Quantum Max Cut on a ring of 4 diamonds, with weights

On 12 qubits, hᵢⱼ = (1 − SWAPᵢⱼ)/2 projects on a singlet. Bound the top eigenvalue λ of Σ w hᵢⱼ over the 20 edges:
w = 2 on 1–2, 1–3, 1–11, 1–12, 2–4, 3–4, 4–5, 4–6, 5–7, 6–7, 7–8, 7–9, 8–10, 9–10, 10–11, 10–12
w = 1 on 2–3, 5–6, 8–9, 11–12

Bounds are rounded outwards (lower ones down, upper ones up). Percentages come from the printed bounds, and the share of λ that the matching achieves is rounded down.

Any state's score bounds λ from below. A maximum cut, {1,4,7,10} | {2,3,5,6,8,9,11,12}, misses 2–3, 5–6, 8–9, 11–12, and scores 32/2 as a product state. Singlets on the matching 1–12, 2–3, 4–6, 5–7, 8–9, 10–11 leave 1/4 on the other edges, and score 10 + 26/4 = 16.5.

From above, a star of d edges has Σh ≤ (d+1)/2, so the positive parts of 2⟨h⟩ − 1 form a fractional matching. Its dual, yᵢ + yⱼ ≥ w with y = 3/2 on {1,4,7,10} and 1/2 on {2,3,5,6,8,9,11,12}, gives λ ≤ (36 + 10)/2 = 23.

Squares of Hermitian operators are nonnegative, and expand by h² = h and {hᵢⱼ, hᵢₖ} = (hᵢⱼ + hᵢₖ − hⱼₖ)/2. Images are under the 128 symmetries generated by (11 12), (5 6), (8 9), (2 3), (2 11)(3 12)(4 10)(5 8)(6 9) and (1 4)(5 11)(6 12)(7 10).
  (7 − 3(h₁,₂ + h₁,₃ + h₁,₁₁ + h₁,₁₂))² = 49 − 19.5(h₁,₂ + h₁,₃ + h₁,₁₁ + h₁,₁₂) − 4.5(h₂,₃ + h₂,₁₁ + h₂,₁₂ + h₃,₁₁ + h₃,₁₂ + h₁₁,₁₂), weight 12, 4 images
  (3 − 2(h₁,₂ + h₁,₃ + h₂,₃))² = 9 − 6(h₁,₂ + h₁,₃ + h₂,₃), weight 1, 8 images
The weighted sum is ≥ 0, with constant 4×12×49 + 8×9 = 2424. Dropping non-edges, each coefficient of −h should reach 120w:
  16 edges like 1–2: 12×19.5 + 6 = 240
  2–3, 5–6, 8–9, 11–12: 2×12×4.5 + 2×6 = 120
So λ ≤ 2424/120 = 20.2.

Diagonalization certifies 19.6484 ≤ λ ≤ 19.6485. Measured from the lower end, the stars are 17% off and these squares 2.8%. At level k of a hierarchy, a semidefinite program finds the best sum of squares of degree-k polynomials in Paulis or swaps:
  Pauli level 1 (7 moments): λ ≤ 30.0001, 53% off
  swap level 1 (70 moments): λ ≤ 19.7684, 0.61% off
  Pauli level 2 (70 moments, 0.1 s): λ ≤ 19.7370, 0.45% off
  swap level 1 plus products of two edges (208 moments, 0.4 s): λ ≤ 19.6522, 0.019% off

Uncertified ⟨h⟩ at swap level 1 (in brackets, the top eigenstate), for one edge of each symmetry class: 0.62 (0.61) on 1–2, 0.00 (0.00) on 2–3.

Total spin 6 scores 0. For each lower total spin S, the top eigenvalue, and its bound from swap level 1 with ⟨hS²⟩ = S(S+1)⟨h⟩ imposed:
  S = 5, irrep [11,1], dimension 12 − 1 = 11: 6; bound 6.040
  S = 4, irrep [10,2], dimension 66 − 12 = 54: 11.523; bound 11.927
  S = 3, irrep [9,3], dimension 220 − 66 = 154: 16.089; bound 16.637
  S = 2, irrep [8,4], dimension 495 − 220 = 275: 19.648; bound 19.758
  S = 1, irrep [7,5], dimension 792 − 495 = 297: 18.638; bound 19.160
  S = 0, irrep [6,6], dimension 924 − 792 = 132: 18.000; bound 18.533
Only S = 2 has a bound reaching λ.

By the printed squares alone, the matching achieves 16.5/20.2 ≥ 81.6% of λ.